Density-matrix bounds for PH₂⁻ as its P–H bonds stretch, (8e, 6o)

The model geometry is C2v, with these bond lengths in Å: each P–H 1.45. Angle: H1–P–H2 91°. From there P–H1 and P–H2 are set to r = 1.2, 1.45, 1.7, 2.1, 2.5, 2.9 and 3.6 Å, the pieces moving rigidly. At each point H is the Coulomb Hamiltonian of 8 electrons in the 6 natural orbitals of a ¹A₁ CASSCF/cc-pVDZ solution, with 5 inner orbitals (3 a₁, 1 b₁, 1 b₂) kept full. This finite model is defined by its integrals in double precision, and its lower bounds say nothing about the continuum.

Orbitals at 1.45 Å (C2v labels; main atomic weights):
1 (b₁): P 3pπ
2 (a₁): on P; P 3s 80%, H 1s 11%
3 (a₁): σ(P–H); P 3p 59%, H 1s 40%
4 (b₂): σ(P–H); H 1s 57%, P 3p 42%
5 (b₂): σ*(P–H); P 3p 58%, H 1s 42%
6 (a₁): σ*(P–H); H 1s 47%, P 3p 36%

E(r) is H's lowest singlet eigenvalue, in millihartree (mEh) from −341.853 hartree. The correlation energy will mean its depth below the restricted Hartree–Fock solution of H that is reached from Φ, the closed-shell determinant of these orbitals with most weight in that state. How do the lower bounds hold up along this path, and do MP2 or coupled cluster fall below them?

Energy bounds are rounded outwards (lower ones down, upper ones up), and MP2, CCSD and CCSD(T) energies towards E. The bounds' gaps, and the percentages that follow, come from the printed numbers.

⟨H⟩ is linear in the one- and two-electron density matrices (the moments), so its minimum under conditions that every state obeys is a lower bound, here certified in interval arithmetic. The minimizing moments are called the optimum. With annihilators a, occupations n = a†a and their total N, ⟨B†B⟩ ≥ 0 for any linear combination B of monomials aa (D), a†a† (Q) or a†a (G). For aaa (T1) or a†aa (T2), the three-electron terms cancel in ⟨B†B + BB†⟩ ≥ 0. The moments are spin-invariant, and obey the sum rules ⟨X(N − 8)⟩ = ⟨XS_z⟩ = 0 for X = 1 or a†a.

Full CI gives the trial state Ψ (¹A₁), which is numerically exact, so the gaps below are the lower bounds' own slack.
r | natural occupations | weight of Φ | correlation energy | E ≤
1.2 Å | 2.00 2.00 1.98 1.98 0.02 0.01 | 0.98 | 25.5 | 40.402
1.45 Å | 2.00 2.00 1.98 1.97 0.03 0.02 | 0.97 | 32.4 | −32.113
1.7 Å | 2.00 2.00 1.96 1.95 0.05 0.05 | 0.95 | 44.3 | −12.299
2.1 Å | 2.00 2.00 1.89 1.89 0.11 0.11 | 0.89 | 69.5 | 55.726
2.5 Å | 2.00 2.00 1.79 1.79 0.22 0.21 | 0.80 | 101 | 113.265
2.9 Å | 2.00 2.00 1.64 1.64 0.36 0.36 | 0.67 | 140 | 151.138
3.6 Å | 2.00 2.00 1.33 1.33 0.67 0.67 | 0.41 | 218 | 180.508

Lower bounds, with each gap as a share of the correlation energy:
r | DQ | DQG | DQG+T1 | DQG+T1+T2
1.2 Å | 12.5 (109%) | 38.673 (6.8%) | 39.456 (3.7%) | 40.394 (0.031%)
1.45 Å | −44.94 (40%) | −33.207 (3.4%) | −32.663 (1.7%) | −32.118 (0.015%)
1.7 Å | −35.5 (52%) | −13.923 (3.7%) | −13.060 (1.7%) | −12.307 (0.018%)
2.1 Å | 14.7 (59%) | 53.12 (3.7%) | 54.485 (1.8%) | 55.691 (0.050%)
2.5 Å | 48.8 (64%) | 109.37 (3.9%) | 111.299 (1.9%) | 113.129 (0.13%)
2.9 Å | 45.3 (76%) | 145.87 (3.8%) | 148.50 (1.9%) | 150.806 (0.24%)
3.6 Å | 13.6 (77%) | 176.14 (2.0%) | 178.887 (0.74%) | 180.262 (0.11%)
mean seconds | 0.04 | 0.08 | 0.1 | 0.4

Next is the DQG optimum, uncertified. An eigenvalue is the least value of a condition's mean square over B with coefficients of norm 1 (– if above −10⁻⁵). At 3.6 Å another singlet is so close that the optimum may resemble a mixture of states.
r | DQG gap | largest difference from Ψ's occupations | T1 eigenvalue | T2 eigenvalue | gap closed by T1
1.2 Å | 1.729 | 0.0027 | −0.0015 | −0.0029 | 45%
1.45 Å | 1.094 | 0.0020 | −0.0010 | −0.0024 | 50%
1.7 Å | 1.624 | 0.0041 | −0.0022 | −0.0042 | 53%
2.1 Å | 2.606 | 0.0077 | −0.0051 | −0.011 | 52%
2.5 Å | 3.895 | 0.013 | −0.015 | −0.029 | 50%
2.9 Å | 5.268 | 0.020 | −0.028 | −0.056 | 50%
3.6 Å | 4.368 | 0.051 | −0.058 | −0.10 | 63%

At 1.45 Å, Ψ has the leading weights |222200⟩ 0.973, |221111⟩ 0.010, |222020⟩ 0.0053 (digits are occupations of that point's natural orbitals, in order). The DQG optimum violates T2, for example on orbitals 3, 4 [σ(P–H)] and 5, 6 [σ*(P–H)]. Take B₁ = a†₅↓a₆↑a₄↑ and B₂ = a†₆↓a₆↑a₃↑ (braces are anticommutators).
rounded mean of | Ψ | DQG
{B₁†, B₁} = n₄↑(1−n₅↓)n₆↑ + (1−n₄↑)n₅↓(1−n₆↑) = n₅↓ − n₄↑n₅↓ + n₄↑n₆↑ − n₅↓n₆↑ | 0.0089 | 0.0097
{B₂†, B₂} = n₃↑n₆↑(1−n₆↓) + (1−n₃↑)(1−n₆↑)n₆↓ | 0.0053 | 0.0042
{B₁†, B₂} = −[n₆↑ + (1−n₆↑)]a†₄↑a†₆↓a₅↓a₃↑ = −a†₄↑a†₆↓a₅↓a₃↑ | −0.0064 | −0.0069
In the last column the cross term's size exceeds the Cauchy–Schwarz limit √(0.0097×0.0042) = 0.0064. For B = 2B₁ + 3B₂, ⟨B†B + BB†⟩ = 4×0.0097 + 9×0.0042 − 12×0.0069 = −0.0062, against 0.0065 in Ψ. Alone, this 2×2 block gives E ≥ −33.122, closing 7.8% of the gap.

That optimum also violates T1, for example on orbitals 3, 4 [σ(P–H)] and 6 [σ*(P–H)]. Take B₁ = a₆↑a₄↓a₄↑ and B₂ = a₆↑a₃↓a₃↑.
rounded mean of | Ψ | DQG
{B₁†, B₁} = n₄↑n₄↓n₆↑ + (1−n₄↑)(1−n₄↓)(1−n₆↑) = 1 − n₄↑ − n₄↓ − n₆↑ + n₄↑n₄↓ + n₄↑n₆↑ + n₄↓n₆↑ | 0.00889 | 0.00966
{B₂†, B₂} = n₃↑n₃↓n₆↑ + (1−n₃↑)(1−n₃↓)(1−n₆↑) | 0.00637 | 0.00377
{B₁†, B₂} = [n₆↑ + (1−n₆↑)]a†₄↑a†₄↓a₃↓a₃↑ = a†₄↑a†₄↓a₃↓a₃↑ | 0.00666 | 0.00661
In the last column the cross term's size exceeds the Cauchy–Schwarz limit √(0.00966×0.00377) = 0.00603. For B = B₁ − 2B₂, ⟨B†B + BB†⟩ = 0.00966 + 4×0.00377 − 4×0.00661 = −0.00170, against 0.00773 in Ψ. Alone, this 2×2 block gives E ≥ −33.173, closing 3.1% of the gap.

At 2.9 Å, where the DQG gap is largest in mEh, Ψ has the leading weights |222200⟩ 0.668, |221111⟩ 0.142, |222020⟩ 0.066. The DQG optimum violates T2, for example on orbitals 3 [σ(P–H)] and 5, 6 [σ*(P–H)]. Take B₁ = a†₆↓a₅↑a₃↑ and B₂ = a†₅↓a₆↑a₃↑.
rounded mean of | Ψ | DQG
{B₁†, B₁} = n₃↑n₅↑(1−n₆↓) + (1−n₃↑)(1−n₅↑)n₆↓ = n₆↓ + n₃↑n₅↑ − n₃↑n₆↓ − n₅↑n₆↓ | 0.132 | 0.143
{B₂†, B₂} = n₃↑(1−n₅↓)n₆↑ + (1−n₃↑)n₅↓(1−n₆↑) | 0.030 | 0.000
{B₁†, B₂} = −[n₃↑ + (1−n₃↑)]a†₅↑a†₅↓a₆↓a₆↑ = −a†₅↑a†₅↓a₆↓a₆↑ | −0.062 | −0.063
In the last column B₂ has a mean square of about zero, which by Cauchy–Schwarz leaves no room for such a cross term. For B = B₁ + 2B₂, ⟨B†B + BB†⟩ = 0.143 + 4×0.000 − 4×0.063 = −0.109, against 0.004 in Ψ. Alone, this 2×2 block gives E ≥ 146.45, closing 11% of the gap.

That optimum also violates T1, for example on orbitals 4 [σ(P–H)] and 5, 6 [σ*(P–H)]. Take B₁ = a₆↓a₆↑a₄↑ and B₂ = a₅↓a₅↑a₄↑.
rounded mean of | Ψ | DQG
{B₁†, B₁} = n₄↑n₆↑n₆↓ + (1−n₄↑)(1−n₆↑)(1−n₆↓) = 1 − n₄↑ − n₆↑ − n₆↓ + n₄↑n₆↑ + n₄↑n₆↓ + n₆↑n₆↓ | 0.133 | 0.145
{B₂†, B₂} = n₄↑n₅↑n₅↓ + (1−n₄↑)(1−n₅↑)(1−n₅↓) | 0.030 | 0.004
{B₁†, B₂} = [n₄↑ + (1−n₄↑)]a†₆↑a†₆↓a₅↓a₅↑ = a†₆↑a†₆↓a₅↓a₅↑ | 0.062 | 0.063
In the last column the cross term's size exceeds the Cauchy–Schwarz limit √(0.145×0.004) = 0.024. For B = B₁ − 2B₂, ⟨B†B + BB†⟩ = 0.145 + 4×0.004 − 4×0.063 = −0.091, against 0.005 in Ψ. Alone, this 2×2 block gives E ≥ 146.25, closing 7.2% of the gap.

At 3.6 Å, Ψ has the leading weights |222200⟩ 0.413, |221111⟩ 0.218, |222020⟩ 0.139. The DQG optimum violates T1, for example on orbitals 4 [σ(P–H)] and 5, 6 [σ*(P–H)]. Take B₁ = a₆↓a₆↑a₄↑ and B₂ = a₅↓a₅↑a₄↑.
rounded mean of | Ψ | DQG
{B₁†, B₁} = n₄↑n₆↑n₆↓ + (1−n₄↑)(1−n₆↑)(1−n₆↓) = 1 − n₄↑ − n₆↑ − n₆↓ + n₄↑n₆↑ + n₄↑n₆↓ + n₆↑n₆↓ | 0.278 | 0.213
{B₂†, B₂} = n₄↑n₅↑n₅↓ + (1−n₄↑)(1−n₅↑)(1−n₅↓) | 0.009 | −0.007
{B₁†, B₂} = [n₄↑ + (1−n₄↑)]a†₆↑a†₆↓a₅↓a₅↑ = a†₆↑a†₆↓a₅↓a₅↑ | 0.048 | 0.097
The last column's −0.007 for B₂ is already impossible, and the cross term makes it worse. For B = B₁ − 2B₂, ⟨B†B + BB†⟩ = 0.213 − 4×0.007 − 4×0.097 = −0.203, against 0.122 in Ψ. Alone, this 2×2 block, the better of two tried, gives E ≥ 176.45, closing 7.1% of the gap.

MP2, CCSD (iterated from the CISD amplitudes) and CCSD(T) are floating-point values for the same H, on the restricted Hartree–Fock solution that Φ relaxes to. A value below a lower bound is marked with the first rung that shows it. Unmarked values lie above E.
r | HOMO–LUMO gap (hartree) | MP2 | CCSD | CCSD(T)
1.2 Å | 0.66 | 47.4 | 40.494 | 40.427
1.45 Å | 0.62 | −21.2 | −32.063 | −32.100
1.7 Å | 0.53 | 4.3 | −12.239 | −12.288
2.1 Å | 0.42 | 84.9 | 55.789 | 55.656 < DQG+T1+T2
2.5 Å | 0.36 | 158.0 | 112.94 < DQG+T1+T2 | 112.66 < DQG+T1+T2
2.9 Å | 0.31 | 212.6 | 148.9 < DQG+T1+T2 | 148.6 < DQG+T1+T2
3.6 Å | 0.21 | 262.1 | 165.4 < DQG | 166.7 < DQG
CCSD(T) is below this H's exact energy at 2.1 Å, 2.5 Å, 2.9 Å and 3.6 Å, at 3.6 Å by at least 180.262 − 166.7 = 13.562 mEh (6.2% of the correlation energy). CCSD is below this H's exact energy at 2.5 Å, 2.9 Å and 3.6 Å, at 3.6 Å by at least 180.262 − 165.4 = 14.862 mEh (6.8% of the correlation energy).

One point's lower bound and another's upper bound enclose E(3.6 Å) − E(1.45 Å), which the trial energies put at 212.621.
conditions | at least | at most | width over that
DQG | 176.14 − (−32.113) = 208.253 | 180.508 − (−33.207) = 213.715 | 2.6%
DQG+T1 | 178.887 − (−32.113) = 211 | 180.508 − (−32.663) = 213.171 | 1.0%
DQG+T1+T2 | 180.262 − (−32.113) = 212.375 | 180.508 − (−32.118) = 212.626 | 0.12%
DQG proves that 1.45 Å is the lowest of these points in this orbital space, whereas DQ cannot rule out 1.7 Å.